LiH₃⁵⁺ as a long rectangle: a lower bound from the local energy, built term by term

An electron moves around these fixed nuclei, with positions (x, y, z) in bohr:
  1: charge 3 at (0.13, 0.07, 0)
  2: charge 1 at (0.13, −0.93, 0)
  3: charge 1 at (−1.87, 0.07, 0)
  4: charge 1 at (−1.87, −0.93, 0)
E is the ground-state energy. In atomic units, without the constant repulsion between the nuclei, H = −∇²/2 + V, where V is the sum over the nuclei of −(charge)/(distance from the nucleus). Write Δ for ∇².
A variational calculation with many Gaussians gives E ≈ −6.477 (computed). The task is to prove a lower bound without a basis set.

Terms that are alike share a coefficient, and are written as sums:
  Σ is over all the nuclei
  Σ_A is over nucleus 1
  Σ_B is over nucleus 2
  Σ_C is over nucleus 3
  Σ_D is over nucleus 4
  Σ_K is over the pair (1, 2), 1.0 apart
  Σ_L is over the pair (3, 4), 1.0 apart
  Σ_M is over the pair (1, 3), 2.0 apart
  Σ_O is over the pair (1, 4), 2.2 apart
  Σ_P is over the pair (2, 3), 2.2 apart
Inside a sum, a is the electron's distance from the first nucleus and b from the second. So |∇a| = 1 and Δa = 2/a, and c = ∇a·∇b is the cosine of the angle between the directions to the two nuclei. Also r² = x² + y² + z².

The local energy of φ = exp(−S) is
  W = Hφ/φ = V + ΔS/2 − |∇S|²/2.
For any state ψ, integration by parts gives ⟨ψ|H − W|ψ⟩ = ∫|∇ψ − ψ∇φ/φ|²/2 ≥ 0, so E ≥ inf W (Barta's inequality). Here S must be finite inside the region. It may have cusps, but no kink across a surface, which would add a delta function to W. W is concave in the coefficients of S, so optimizing them is a convex problem with one constraint for each configuration, and only a few constraints are active. Adding a multiple of f to S changes W at the rate Δf/2 − ∇S·∇f. It can raise the best bound by at most its coefficient times the sum of these rates, weighted by the active constraints' Lagrange multipliers. Limits are for ε → 0⁺. Where W diverges, the constraint is that its leading coefficient is not negative, and the rates are those of that coefficient. The rates use the printed coefficients. Multipliers and optimized values are only computed. The multipliers add up to 1, apart from those where W diverges, and negligible ones are left out. “Proved” means that W ≥ the bound was verified for all configurations by interval arithmetic on boxes, with 1/r as a coordinate far away, and with each pole bounded through its coefficient. Proved bounds are rounded down, and the gaps and their percentages come from the bounds and E as printed.

Start with S = α Σ_A(a) + β Σ_B(a) + γ Σ_C(a) + δ Σ_D(a), a product of orbitals on all the nuclei. W's poles at the nuclei must not be negative, so α ≥ 3, β ≥ 1, γ ≥ 1 and δ ≥ 1. But far away all the ∇a are parallel, so |∇S|² tends to at least 36, and the best bound is only −18. S needs each cusp only near its own nucleus.

Each new term comes from a scan of simple ones, with additive constants sized from the variational calculation. Every candidate in turn is added, with all the coefficients roughly optimized, and one is picked by how close its bound comes to the computed E, with a penalty for a long formula. The other candidates shown are sampled afterwards, favouring those that gain, but leaving out any that beat it or nearly tie. Pairs of the candidates shown are tried too, though some may be skipped. A pair is kept only if it looks clearly better than those tried that include the term picked and have no tiny coefficient. The search also tries dropping a term that it added earlier. These tries are reported only when they are adopted.

Round 1. About 440 candidates are tried for a term ηf, including these:
  f = Σ_P((a − b)²), Δf = Σ_P(12 − 4a/b − 4b/a − 4c).
  f = ln(2 Σ_A(exp(−2.5a)) + Σ_B(exp(−2.5a)) + Σ_C(exp(−2.5a)) + Σ_D(exp(−2.5a))).
  f = (x³ − 3xy²)/(0.5 + r²)³, Δf = −54x³/(0.5 + r²)⁴ + 162xy²/(0.5 + r²)⁴ + 48r²x³/(0.5 + r²)⁵ − 144r²xy²/(0.5 + r²)⁵.
  f = Σ_K((a − b)⁴), Δf = Σ_K(8(a − b)³/a − 8(a − b)³/b + 24(1 − c)(a − b)²).
With all the coefficients optimized again:
  f | best η | bound
  Σ_P((a − b)²) | −0.40 | −8.09
  ln(2 Σ_A(exp(−2.5a)) + Σ_B(exp(−2.5a)) + Σ_C(exp(−2.5a)) + Σ_D(exp(−2.5a))) | −0.46 | −6.64
  (x³ − 3xy²)/(0.5 + r²)³ | no gain (meaning under about 1% of what is left to gain)
  Σ_K((a − b)⁴) | −0.13 | −14.11
Keep ln(2 Σ_A(exp(−2.5a)) + Σ_B(exp(−2.5a)) + Σ_C(exp(−2.5a)) + Σ_D(exp(−2.5a))), so that S = α Σ_A(a) + β Σ_B(a) + γ Σ_C(a) + δ Σ_D(a) + η ln(2 Σ_A(exp(−2.5a)) + Σ_B(exp(−2.5a)) + Σ_C(exp(−2.5a)) + Σ_D(exp(−2.5a))).
With η = −0.47, δ = 0.1, γ = −0.027, β = 0.06 and α = 1.9, E ≥ −6.649 is proved, which leaves a gap of 0.17 to the computed E.
At the optimum, the active constraints are:
  (1) (−0.48, −0.06, 0), 0.62 from nucleus 1: multiplier 0.34
  (2) (0.4, −0.2, 0), 0.38 from nucleus 1: multiplier 0.33
  (3) (0.254, 0.198, 0), 0.18 from nucleus 1: multiplier 0.26
  (4) (−2.23, −0.3, 0), 0.52 from nucleus 3: multiplier 0.07

Round 2. About 440 candidates are tried for a term ζf, including these:
  f = Σ_C(ln(1 + a)), Δf = Σ_C(2/(a(1 + a)) − 1/(1 + a)²).
  f = ln(Σ_A(exp(−3a)) + 0.7 Σ_B(exp(−3a)) + Σ_C(exp(−3a)) + Σ_D(exp(−3a))).
  f = 1/Σ(a), for which, with m for the sum, ∇m = Σ((1)∇a), Δm = Σ(2/a) and Δf = 2|∇m|²/m³ − Δm/m².
  f = Σ_C(ln(0.5 + a)), Δf = Σ_C(2/(a(0.5 + a)) − 1/(0.5 + a)²).
  f = Σ_O((a − b)²), Δf = Σ_O(12 − 4a/b − 4b/a − 4c).
  f = ln(Σ_A(exp(−6a)) + Σ_B(exp(−6a)) + 30 Σ_C(exp(−6a)) + Σ_D(exp(−6a))).
With all the coefficients optimized again:
  f | rates at (1), (2), (3), (4) | weighted sum | best ζ | bound
  Σ_C(ln(1 + a)) | 1.33, −0.642, −0.641, −0.335 | 0.050 | 0.18 | −6.638
  ln(Σ_A(exp(−3a)) + 0.7 Σ_B(exp(−3a)) + Σ_C(exp(−3a)) + Σ_D(exp(−3a))) | 3.83, 1.20, −6.68, 2.64 | 0.15 | 0.38 | −6.585
  1/Σ(a) | −0.214, 0.0784, 0.169, 0.161 | 0.0083 | 0.28 | −6.642
  Σ_C(ln(0.5 + a)) | 1.65, −0.767, −0.775, −0.659 | 0.060 | 0.11 | −6.640
  Σ_O((a − b)²) | 12, −2.7, −22, −7.4 | −3.0 | −0.016 | −6.614
  ln(Σ_A(exp(−6a)) + Σ_B(exp(−6a)) + 30 Σ_C(exp(−6a)) + Σ_D(exp(−6a))) | 13, 3.9, −14, 1.5 | 2.2 | 0.0075 | −6.632
Keep ln(Σ_A(exp(−3a)) + 0.7 Σ_B(exp(−3a)) + Σ_C(exp(−3a)) + Σ_D(exp(−3a))), so that S = α Σ_A(a) + β Σ_B(a) + γ Σ_C(a) + δ Σ_D(a) + η ln(2 Σ_A(exp(−2.5a)) + Σ_B(exp(−2.5a)) + Σ_C(exp(−2.5a)) + Σ_D(exp(−2.5a))) + ζ ln(Σ_A(exp(−3a)) + 0.7 Σ_B(exp(−3a)) + Σ_C(exp(−3a)) + Σ_D(exp(−3a))).
With ζ = 0.38, η = −0.95, δ = 0.1, γ = −0.036, β = 0.04 and α = 1.866, E ≥ −6.588 is proved, which leaves a gap of 0.11.
At the optimum, the active constraints are:
  (1) (0.35, 0.13, 0), 0.23 from nucleus 1: multiplier 0.387
  (2) (−0.37, −0.19, 0.09), 0.57 from nucleus 1: multiplier 0.36
  (3) (0.41, −0.01, 0), 0.29 from nucleus 1: multiplier 0.15
  (4) (−0.85, 0.19, 0), 0.99 from nucleus 1: multiplier 0.1
  (5) (0.13, −0.97, 0), 0.040 from nucleus 2: multiplier 0.003

Round 3. About 430 candidates are tried for a term κf, including these:
  f = Σ_M(a/(a + b)), Δf = Σ_M(2/(a(a + b)) − 2(2 + c)/(a + b)² − 2a/(b(a + b)²) + 4a(1 + c)/(a + b)³).
  f = ln(30 Σ_A(exp(−3a)) + Σ_B(exp(−3a)) + Σ_C(exp(−3a)) + Σ_D(exp(−3a))).
  f = Σ_O(a/(a + b)), Δf = Σ_O(2/(a(a + b)) − 2(2 + c)/(a + b)² − 2a/(b(a + b)²) + 4a(1 + c)/(a + b)³).
  f = z²/√(0.5 + r²), Δf = −7z²/((0.5 + r²)√(0.5 + r²)) + 3r²z²/((0.5 + r²)²√(0.5 + r²)) + 2/√(0.5 + r²).
  f = Σ_L((a − b)⁴), Δf = Σ_L(8(a − b)³/a − 8(a − b)³/b + 24(1 − c)(a − b)²).
  f = Σ_K(a/(a + b)), Δf = Σ_K(2/(a(a + b)) − 2(2 + c)/(a + b)² − 2a/(b(a + b)²) + 4a(1 + c)/(a + b)³).
With all the coefficients optimized again:
  f | rates at (1), (2), (3), (4), (5) | weighted sum | best κ | bound
  Σ_M(a/(a + b)) | 0.29, −0.75, 0.018, −1.2, −0.39 | −0.28 | −0.25 | −6.546
  ln(30 Σ_A(exp(−3a)) + Σ_B(exp(−3a)) + Σ_C(exp(−3a)) + Σ_D(exp(−3a))) | −3.70, 3.07, −1.14, 4.89, −22.4 | −0.076 | no gain
  Σ_O(a/(a + b)) | 0.28, −0.71, 0.023, −0.71, −0.54 | −0.22 | −0.26 | −6.549
  z²/√(0.5 + r²) | 1.3, 1.1, 1.2, 0.89, 0.83 | 1.2 | 0.0082 | −6.580
  Σ_L((a − b)⁴) | 0.052, 0.057, 0.042, 0.00038, −0.013 | 0.047 | no gain
  Σ_K(a/(a + b)) | 0.31, −0.68, −0.25, −0.21, −18 | −0.24 | −0.076 | −6.575
Keep Σ_M(a/(a + b)), so that S = α Σ_A(a) + β Σ_B(a) + γ Σ_C(a) + δ Σ_D(a) + η ln(2 Σ_A(exp(−2.5a)) + Σ_B(exp(−2.5a)) + Σ_C(exp(−2.5a)) + Σ_D(exp(−2.5a))) + ζ ln(Σ_A(exp(−3a)) + 0.7 Σ_B(exp(−3a)) + Σ_C(exp(−3a)) + Σ_D(exp(−3a))) + κ Σ_M(a/(a + b)).
With κ = −0.25, ζ = 0.46, η = −1.09, δ = 0.12, γ = −0.069, β = 0.024 and α = 1.853, E ≥ −6.55 is proved, which leaves a gap of 0.073.
At the optimum, the active constraints are:
  (1) (−0.05, −0.25, 0.46), 0.59 from nucleus 1: multiplier 0.43
  (2) (0.48, −0.15, 0), 0.41 from nucleus 1: multiplier 0.26
  (3) (0.1, 0.19, 0), 0.12 from nucleus 1: multiplier 0.19
  (4) (−0.9, 0.54, 0), 1.1 from nuclei 1 and 3: multiplier 0.1
  (5) (−2.35, −0.1, 0), 0.51 from nucleus 3: multiplier 0.02

Round 4. About 430 candidates are tried for a term νf, including these:
  f = ln(Σ_A(exp(−1.5a)) + 30 Σ_B(exp(−1.5a)) + Σ_C(exp(−1.5a)) + Σ_D(exp(−1.5a))).
  f = ln(Σ_A(exp(−1.5a)) + 0.03 Σ_B(exp(−1.5a)) + Σ_C(exp(−1.5a)) + Σ_D(exp(−1.5a))).
  f = Σ_P(b/(0.5 + a)), Δf = Σ_P(2/(b(0.5 + a)) − 2b/(a(0.5 + a)²) − 2c/(0.5 + a)² + 2b/(0.5 + a)³).
  f = Σ_O(ln(a² + b²)), Δf = Σ_O(12/(a² + b²) − 4a²/(a² + b²)² − 4b²/(a² + b²)² − 8abc/(a² + b²)²).
  f = Σ_O(1/(a² + b²)), Δf = Σ_O(−12/(a² + b²)² + 8a²/(a² + b²)³ + 8b²/(a² + b²)³ + 16abc/(a² + b²)³).
  f = ln(Σ(a)), for which, with m for the sum, ∇m = Σ((1)∇a), Δm = Σ(2/a) and Δf = Δm/m − |∇m|²/m².
One more from the sample is left out, because its weighted sum of rates is unreliable.
With all the coefficients optimized again:
  f | rates at (1), (2), (3), (4), (5) | weighted sum | best ν | bound
  ln(Σ_A(exp(−1.5a)) + 30 Σ_B(exp(−1.5a)) + Σ_C(exp(−1.5a)) + Σ_D(exp(−1.5a))) | −0.88, −1.6, 1.9, 2.6, 2.6 | −0.12 | −0.16 | −6.534
  ln(Σ_A(exp(−1.5a)) + 0.03 Σ_B(exp(−1.5a)) + Σ_C(exp(−1.5a)) + Σ_D(exp(−1.5a))) | 1.5, 1.0, −6.5, 0.28, 1.6 | −0.27 | −0.011 | −6.545
  Σ_P(b/(0.5 + a)) | 0.49, −2.6, 2.7, 1.5, −0.22 | 0.19 | 0.012 | −6.545
  Σ_O(ln(a² + b²)) | 0.82, −1.5, −0.20, −0.41, −2.0 | −0.16 | −0.045 | −6.542
  Σ_O(1/(a² + b²)) | −0.099, 0.29, 0.12, 0.18, 0.34 | 0.080 | 0.063 | −6.543
  ln(Σ(a)) | 0.15, −0.67, 0.45, −0.25, −1.1 | −0.071 | −0.12 | −6.538
Keep ln(Σ_A(exp(−1.5a)) + 30 Σ_B(exp(−1.5a)) + Σ_C(exp(−1.5a)) + Σ_D(exp(−1.5a))), so that S = α Σ_A(a) + β Σ_B(a) + γ Σ_C(a) + δ Σ_D(a) + η ln(2 Σ_A(exp(−2.5a)) + Σ_B(exp(−2.5a)) + Σ_C(exp(−2.5a)) + Σ_D(exp(−2.5a))) + ζ ln(Σ_A(exp(−3a)) + 0.7 Σ_B(exp(−3a)) + Σ_C(exp(−3a)) + Σ_D(exp(−3a))) + κ Σ_M(a/(a + b)) + ν ln(Σ_A(exp(−1.5a)) + 30 Σ_B(exp(−1.5a)) + Σ_C(exp(−1.5a)) + Σ_D(exp(−1.5a))).
With ν = −0.16, κ = −0.3, ζ = 0.46, η = −1.06, δ = 0.13, γ = −0.083, β = −0.19 and α = 1.92, E ≥ −6.536 is proved, which leaves a gap of 0.059.
At the optimum, the active constraints are:
  (1) (−0.02, −0.07, 0.44), 0.49 from nucleus 1: multiplier 0.39
  (2) (0.47, −0.05, 0), 0.36 from nucleus 1: multiplier 0.33
  (3) (0.01, 0.15, 0), 0.14 from nucleus 1: multiplier 0.17
  (4) (−0.91, 0.45, 0.44), 1.1 from nucleus 3: multiplier 0.07
  (5) (−2.38, −0.11, 0), 0.54 from nucleus 3: multiplier 0.02
  (6) (0.13, −1.12, 0), 0.19 from nucleus 2: multiplier 0.02

Round 5. About 430 candidates are tried for a term τf, including these:
  f = Σ_L(b/(1 + a)), Δf = Σ_L(2/(b(1 + a)) − 2b/(a(1 + a)²) − 2c/(1 + a)² + 2b/(1 + a)³).
  f = Σ_O((a − b)⁴), Δf = Σ_O(8(a − b)³/a − 8(a − b)³/b + 24(1 − c)(a − b)²).
  f = Σ_B(1/(0.5 + a²)), Δf = Σ_B(8a²/(0.5 + a²)³ − 6/(0.5 + a²)²).
  f = ln(Σ(a)).
  f = Σ_M(a/(0.1 + b)), Δf = Σ_M(2/(a(0.1 + b)) − 2a/(b(0.1 + b)²) − 2c/(0.1 + b)² + 2a/(0.1 + b)³).
With all the coefficients optimized again:
  f | rates at (1), (2), (3), (4), (5), (6) | weighted sum | best τ | bound
  Σ_L(b/(1 + a)) | 0.13, −0.064, −0.19, −0.49, 0.23, 0.23 | −0.028 | −0.089 | −6.533
  Σ_O((a − b)⁴) | 66, −58, −2.1, 5.7, −16, 13 | 6.6 | 0.00015 | −6.534
  Σ_B(1/(0.5 + a²)) | 0.58, 0.079, 1.5, 0.69, 0.29, −5.3 | 0.46 | 0.041 | −6.521
  ln(Σ(a)) | 0.062, −0.82, 1.3, −0.34, −1.1, −0.40 | −0.079 | −0.099 | −6.531
  Σ_M(a/(0.1 + b)) | −0.44, −0.086, 2.1, −2.1, 9.4, −0.70 | 0.18 | no gain
Keep Σ_B(1/(0.5 + a²)), so that S = α Σ_A(a) + β Σ_B(a) + γ Σ_C(a) + δ Σ_D(a) + η ln(2 Σ_A(exp(−2.5a)) + Σ_B(exp(−2.5a)) + Σ_C(exp(−2.5a)) + Σ_D(exp(−2.5a))) + ζ ln(Σ_A(exp(−3a)) + 0.7 Σ_B(exp(−3a)) + Σ_C(exp(−3a)) + Σ_D(exp(−3a))) + κ Σ_M(a/(a + b)) + ν ln(Σ_A(exp(−1.5a)) + 30 Σ_B(exp(−1.5a)) + Σ_C(exp(−1.5a)) + Σ_D(exp(−1.5a))) + τ Σ_B(1/(0.5 + a²)).
With τ = 0.04, ν = −0.24, κ = −0.3, ζ = 0.45, η = −1.06, δ = 0.095, γ = −0.051, β = −0.248 and α = 1.872, E ≥ −6.524 is proved, which leaves a gap of 0.047.

So far, S = 1.872 Σ_A(a) − 0.248 Σ_B(a) − 0.051 Σ_C(a) + 0.095 Σ_D(a) − 1.06 ln(2 Σ_A(exp(−2.5a)) + Σ_B(exp(−2.5a)) + Σ_C(exp(−2.5a)) + Σ_D(exp(−2.5a))) + 0.45 ln(Σ_A(exp(−3a)) + 0.7 Σ_B(exp(−3a)) + Σ_C(exp(−3a)) + Σ_D(exp(−3a))) − 0.3 Σ_M(a/(a + b)) − 0.24 ln(Σ_A(exp(−1.5a)) + 30 Σ_B(exp(−1.5a)) + Σ_C(exp(−1.5a)) + Σ_D(exp(−1.5a))) + 0.04 Σ_B(1/(0.5 + a²))
gives E ≥ −6.524. The gap is 0.73% of the binding energy, −E.

The search went further. Those steps are left out, as each gained little or was not proved, but they did lead to a better bound. The best one proved is E ≥ −6.519, which leaves a gap of 0.042, and comes from
  S = 1.674 Σ_A(a) − 0.477 Σ_B(a) − 0.101 Σ_C(a) + 0.15 Σ_D(a) − 0.613 ln(2 Σ_A(exp(−2.5a)) + Σ_B(exp(−2.5a)) + Σ_C(exp(−2.5a)) + Σ_D(exp(−2.5a))) + 0.22 ln(Σ_A(exp(−3a)) + 0.7 Σ_B(exp(−3a)) + Σ_C(exp(−3a)) + Σ_D(exp(−3a))) − 0.35 Σ_M(a/(a + b)) − 0.4 ln(Σ_A(exp(−1.5a)) + 30 Σ_B(exp(−1.5a)) + Σ_C(exp(−1.5a)) + Σ_D(exp(−1.5a))) + 0.02 Σ_B(1/(0.5 + a²)) − 0.2 ln(30 Σ_A(exp(−3a)) + Σ_B(exp(−3a)) + Σ_C(exp(−3a)) + Σ_D(exp(−3a))).